The dipole moment μ_z of H₃NF⁺ from density matrices under an energy cap

H₃NF⁺ has N–F in that order along the threefold axis z, and one H in the yz plane. It has N–H = 1.04 Å, N–F = 1.35 Å and ∠HNF = 109°. Ĥ is the Coulomb Hamiltonian of 6 electrons (12 more are frozen) in 7 orbitals: 5a₁² 2e⁴ of Hartree–Fock (RHF) in cc-pVDZ, and the 4 virtual combinations closest to the STO-3G space. Its rounded integrals define a finite-basis problem, not the continuum one. Energies are in mEh, with totals counted from E(RHF) = −155.280 Eh. The Fock levels are 5a₁ −1039 (59% on F), 2e −913 (73% on F), 6a₁ 80 (55% on N), 7a₁ 182 (64% on H) and 3e 218 (65% on H). Percentages are uncertified weights of orbitals on sets of like atoms and, below, of vectors in excitations i → a of the RHF determinant (only the largest are listed).

ψ is the lowest of 260 ¹A′ states (in Cs), and A is the dipole moment μ_z, Σqz over all charges q, about the centre of nuclear charge (in D). Operators are projected on these states. Enclose ⟨A⟩ in ψ by semidefinite programs over the 365 elements of the one- and two-electron density matrices, given the electron number N, the spin S and an upper bound U on the energy. Bounds are rounded outwards. Widths are taken from the printed bounds; other table entries, intermediate steps and diagnostics use unrounded values.

The one-electron matrix of A has the rounded eigenvalues −3.6, −1.63 (×2), 2.2, 4.07 (×2), 4.51, and the frozen electrons add 3.41. Filling the unrounded ones from either end with 3 pairs gives A₋ = −10.4 ≤ A ≤ A₊ = 28.8. Shell by shell, RHF gives 3.414 (frozen electrons) − 2×1.150 (5a₁) − 4×1.463 (2e) ≈ −4.74. Every state has ⟨O†O⟩ ≥ 0 for O ~ aa (D), a†a† (Q) and a†a (G), and ⟨O†O + OO†⟩ ≥ 0 for aaa (T1) and a†aa (T2). For O ~ a†a that keep its spin and spatial symmetry, the eigenstate ψ also obeys 11 Brillouin equations ⟨[Ĥ, O]⟩ = 0 (B) and, being the lowest, stability, ⟨[O†, [Ĥ, O]]⟩ ≥ 0 (St). So ⟨A⟩ lies between the extremes of A over all density matrices that pass these tests and have ⟨Ĥ⟩ ≤ U; no gap is needed. With U = −31.51, from full CI, verified dual solutions give these intervals, whose widths are in units of 0.155, the distance from RHF's −4.738 to the uncertified true −4.583:
conditions | largest block | seconds | energy ≥ | ⟨A⟩ | width
D and occupations ≤ 2 | 18 | 0.22 | −285 | [−7.8, 1.8] | 62
DQ | 18 | 0.32 | −42 | [−5.4, −3.3] | 14
DQG | 29 | 0.84 | −32.6 | [−4.85, −4.28] | 3.7
DQG + B | 29 | 0.73 | −32.6 | [−4.62, −4.50] | 0.77
DQG + T1 + T2 | 185 | 22 | −31.530 | [−4.622, −4.545] | 0.50
DQG + T1 + T2 + B | 185 | 21 | −31.530 | [−4.590, −4.576] | 0.090

B removes 79% of the DQG width. It cannot raise the energy bound, since the relaxed set is closed under orbital rotations. T1 and T2 take the distance from that bound to U from 1.09 to 0.02, for which a square-root law predicts a width of 0.57×√(0.02/1.09) ≈ 0.077; it is 0.077. Keeping occupations between 0 and 2, DQG + B gives [−4.64, −4.38] without D, [−4.64, −4.45] without Q and [−4.71, −3.82] without G.

On states of this N and S, with the squares O†O sorted by O's spin, the DQG certificates read, with rounded multipliers, A + 4.85 ⪰ 0.136(U − Ĥ) + squares, whose mean in ψ includes 63% from singlet G, 19% from triplet G and 7.5% from singlet D; and −4.28 − A ⪰ 0.138(U − Ĥ) + squares, whose mean in ψ includes 63% from singlet G, 21% from triplet G and 7.4% from singlet D. DQG's extreme one-electron density matrices (uncertified) differ most in:
element | of A | at the minimum | in ψ | at the maximum
5a₁–6a₁ | 2.86 | −0.022 | 0.013 | 0.050
2e–3e | 0.96 | −0.010 | 0.005 | 0.022
5a₁–7a₁ | 0.3 | −0.010 | −0.005 | 6×10⁻⁵
5a₁ | −1.15 | 1.965 | 1.964 | 1.961
The minimum has |⟨[Ĥ, O]⟩| = 81 for the rotation of 5a₁ into 6a₁, and a violated doublet T2 condition, led by a†(6a₁) a(6a₁) a(5a₁). The maximum has |⟨[Ĥ, O]⟩| = 80 for the rotation of 5a₁ into 6a₁, and a violated doublet T2 condition, led by a†(6a₁) a(6a₁) a(5a₁).

Looser caps give these intervals, beside the extremes over genuine states under the same cap:
cap U | all ¹A′ states (uncertified) | DQG | DQG + B | DQG + B + St
none | – | [−10.4, 28.8] | [−6.1, 28.4] | [−5.0, 14.4]
0 (RHF) | [−6.1, −3.0] | [−6.2, −2.9] | [−4.78, −4.08] | [−4.78, −4.08]
−31.2 (CISD) | [−4.74, −4.43] | [−4.89, −4.24] | [−4.63, −4.49] | [−4.63, −4.49]
−31.51 (full CI) | [−4.597, −4.570] | [−4.85, −4.28] | [−4.62, −4.50] | [−4.62, −4.50]

Under the RHF and CISD caps, DQG + B gives a narrower interval than perfect knowledge of which density matrices belong to states would. With no cap, B and St leave 49% of DQG's interval, and B alone 88%. The RHF value, −4.7379, is first excluded by DQG + B, and DQG + T1 + T2 + B proves that correlation in this space raises ⟨A⟩ by 0.147 to 0.162 D. ⟨A⟩ is negative, as DQ is the first to prove.